A three-state model of the quadrupole moment Θ_zz of XeH₂, bounded by hand

XeH₂ is linear, in the order H–Xe–H along z. It has Xe–H = 1.89 Å. Take the Coulomb Hamiltonian Ĥ of 10 electrons (18 more are frozen) in 6 orbitals: 3σg² 2σu² 2πu⁴ 4σg² of Hartree–Fock (RHF) in def2-TZVP (whose core potential replaces a further 28 electrons, not counted in the labels), and the span of their most occupied MP2 natural virtual. A is the quadrupole moment Θ_zz, ½Σq(3z² − r²) over all charges q, about the centre of nuclear charge (in ea₀²).

Keep only the RHF determinant Φ and the normalized parts 4σg² → 3σu² of ĤΦ and 2σu → 3σu of AΦ. In that order, rounding defines a finite model. With rows separated by semicolons, the energy above Φ's, in 0.01 Eh, is
H = [0, 13, 0; 13, 53, 16; 0, 16, 56],
and A = −5.355 + 0.1B, with
B = [0, 0, 80; 0, 46, 0; 80, 0, −38].
Enclose ⟨B⟩ in the lowest eigenvector ψ of H, whose eigenvalue is E₀. Bounds are rounded outwards.

The bounds on s² and 2sΔ, and the second proof's energy U, are rounded up before they are used. Widths and the percentage come from the printed numbers.

Without its first row and column, H has Gershgorin discs that start at 53 − 16 = 37 and 56 − 16 = 40. By interlacing, its second eigenvalue is at least β = 37. The discs of B give −118 ≤ B ≤ 80. A trial vector with mean energy U and variance σ² is within an angle of ψ whose sine s obeys s² ≤ σ²/(σ² + (β − U)²). If B has mean b and variance Δ² in it, splitting ψ along and across it gives b − 2sΔ − s²(b + 118) ≤ ⟨B⟩ ≤ b + 2sΔ + s²(80 − b).

Φ itself has U = b = 0, σ² = 13² = 169 and Δ² = 80² = 6400. So s² ≤ 169/(169 + 37²) ≈ 0.110, 2sΔ ≤ 53.1, and ⟨B⟩ lies in [−67, 62].

First-order perturbation theory gives (1, −13/53, 0/56), and 20 times that rounds to v = (20, −5, 0). Then v·v = 425, Hv = (−65, −5, −80) and Bv = (0, −230, 1600), so U = −1275/425 ≈ −3.0000, σ² = 10650/425 − U² ≈ 16.059, b = 1150/425 ≈ 2.706 and Δ² = 2612900/425 − b² ≈ 6141. So s² ≤ 16.059/(16.059 + 40²) ≈ 0.00994, 2sΔ ≤ 15.7, and ⟨B⟩ lies in [−15, 20].

Correcting each entry but the first by its residual over H_ii − U gives (20, −5 + 20/56, 80/59), and 5 times that rounds to v = (100, −23, 7). Then v·v = 10578, Hv = (−299, 193, 24) and Bv = (560, −1058, 7734), so U = −34171/10578 ≈ −3.23038, σ² = 127226/10578 − U² ≈ 1.5920, b = 134472/10578 ≈ 12.712 and Δ² = 61247720/10578 − b² ≈ 5628. So s² ≤ 1.5920/(1.5920 + 40.23²) ≈ 0.000983, 2sΔ ≤ 4.71, and ⟨B⟩ lies in [7.8, 17.5].

Correcting each entry but the first by its residual over H_ii − U gives (100, −23 − 118.7/56.2, 7 − 46.6/59.2), and 5 times that rounds to v = (500, −126, 31). Then v·v = 266837, Hv = (−1638, 318, −280) and Bv = (2480, −5796, 38822), so U = −867748/266837 ≈ −3.251978, σ² = 2862568/266837 − U² ≈ 0.15242, b = 3173778/266837 ≈ 11.894 and Δ² = 1546891700/266837 − b² ≈ 5656. So s² ≤ 0.15242/(0.15242 + 40.252²) ≈ 9.41×10⁻⁵, 2sΔ ≤ 1.46, and ⟨B⟩ lies in [10.4, 13.4].

A second proof needs no gap. If H + λB − L is positive, its mean in ψ gives λ⟨B⟩ ≥ L − E₀ ≥ L − U, with U = −3.2519 from the last v. Each L is just under the lowest eigenvalue of H + λB, found numerically, at the best of 12 round λ of each sign. For λ = 0.005 and L = −3.1936 that matrix is [3.1936, 13, 0.4; 13, 56.4236, 16; 0.4, 16, 59.0036]. Eliminating from the last row up, exactly but shown rounded, leaves [3.19089, 12.89153; 12.89153, 52.08488], and finally 3.19089 − 12.89153²/52.08488 ≈ 0.0001. All pivots are positive, so ⟨B⟩ ≥ (−3.1936 + 3.2519)/0.005 = 11.66.

For λ = −0.005 and L = −3.3203 that matrix is [3.3203, 13, −0.4; 13, 56.0903, 16; −0.4, 16, 59.5103]. Eliminating from the last row up, exactly but shown rounded, leaves [3.31761, 13.10754; 13.10754, 51.78852], and finally 3.31761 − 13.10754²/51.78852 ≈ 0.0001. All pivots are positive, so ⟨B⟩ ≤ (−3.3203 + 3.2519)/(−0.005) = 13.68.

The second proof's interval is 1.5 times narrower than the first proof's best. Together they put ⟨B⟩ in [11.66, 13.4], and this model's ⟨A⟩ in [−4.189, −4.015] ea₀². Diagonalization (uncertified) gives E₀ = −3.2541, a second eigenvalue of 40.6 against β = 37, and ⟨B⟩ = 12.672, of whose size the width is 14%. With all ¹Ag states of these orbitals, ⟨A⟩ would be −4.29; the bounds cover neither the truncation nor the rounding.